Eight s and d bosons between the U(5) and SU(3) limits: the lowest L = 0 level

In the interacting boson model of a nucleus, eight bosons occupy one s and five d states. With n_d the number of d bosons, d̃_m = (−1)^m d_(−m) and T_k = [d† × d̃] coupled to rank k,
H = 65 n_d − Q·Q − n_d², Q = d†s + s†d̃ − (√7/2) T₂,
in units of the quadrupole strength. Bound E, the lowest energy with angular momentum L = 0.

After allowing for any numerical error, bounds are rounded outwards (lower ones down, upper ones up), and gaps come from the printed numbers. In the pair matrices, diagonal elements are rounded down, and the others away from zero.

Q is a generator of SU(3), and Q·Q = C/2 − 3L(L + 1)/8, with the Casimir C = λ² + μ² + λμ + 3λ + 3μ. So at L = 0, H = f − 0.5 C, with f = 65 n_d − n_d², and E is at least the sum of the parts' minima. This L allows the d-boson seniorities τ = 0, 3, 6 with n_d = τ, τ + 2, …, and f is least at n_d = 0, τ = 0. With C ≤ 16·19 (at λ = 16, μ = 0), E ≥ 0 − 152 ≥ −152.00.

H is also a sum over 28 pairs, once one-body terms are shared among 7 partners. On the pair states (s², d²) of spin 0, (sd, d²) of spin 2 and d² of spin 4, the pair Hamiltonian, rounded so that its lowest eigenvalues can only fall, is [−1.4286, −4.4722; −4.4722, 12], [6.0357, 3.7417; 3.7417, 16.25] and 14.5, with lowest eigenvalues ≥ −2.7817, 4.8117 and 14.5. So E ≥ 28·(−2.7817) ≥ −77.89. Fixing ⟨L·L⟩ = 0 gives −57.73. That optimum is no state, since its unrounded moments give ⟨T₃·T₃⟩ ≈ −0.95.

Squares of one-body operators can't be negative, so they can be subtracted from H first, as can any multiple of L·L, which vanishes in this sector. The best choice, rounded, is O₁†·O₁ + 1.465 L·L, with O₁ = −0.32 d†s + 2.29 s†d̃ + 0.51 (√7/2) T₂. The pair matrices become [−1.5749, −1.195; −1.195, 24.5298], [−1.4539, 1.8621; 1.8621, 21.0952] and −1.6199, with lowest eigenvalues ≥ −1.6295, −1.6067 and −1.6199. So E ≥ 28·(−1.6295) ≥ −45.63. Unrounded, the bound is −45.61. Reoptimized, it falls to −51.51 without the squares of rank 2, while any other one kind can be left out to these digits.

The lowest L = 0 states of the three symmetry limits, and diagonalization (105 states), give upper bounds. The relaxations' moments are uncertified.
source | bound on E | ⟨n_d⟩ | ⟨n_d²⟩ | ⟨Q·Q⟩
U(5) vibrator | ≤ −39.99 | 0 | 0 | 40.00
O(6) γ-soft rotor | ≤ 80.37 | 3.11 | 12.06 | 109.81
SU(3) rotor | ≤ 144.76 | 4.98 | 26.80 | 152.00
diagonalization | ≤ −45.55 | 0.11 | 0.24 | 52.64
with squares (30 ms) | ≥ −45.61 | 0.12 | 0.24 | 52.91
pairs and L·L (20 ms) | ≥ −57.73 | 0.32 | 2.53 | 75.78
So −45.61 ≤ E ≤ −45.55, with the lower bound from the unrounded squares, which aren't printed. Relative to the quadrupole energy 52.64, the gaps are 202% for the separate Casimirs, 23% for pairs with ⟨L·L⟩ fixed and 0.11% with squares.

Two lower bounds and the upper bound, for even L up to 8:
L | Casimirs | with squares | E ≤
0 | −152.00 | −45.61 | −45.55
2 | −85.75 | −36.66 | 3.89
4 | −18.50 | −15.47 | 54.21
6 | 49.75 | 18.50 | 106.45
8 | 119.00 | 66.84 | 161.09
E(2) − E(0) lies between 8.89 and 49.50, and the ratio [E(4) − E(0)]/[E(2) − E(0)] between 0.60 and 11.23.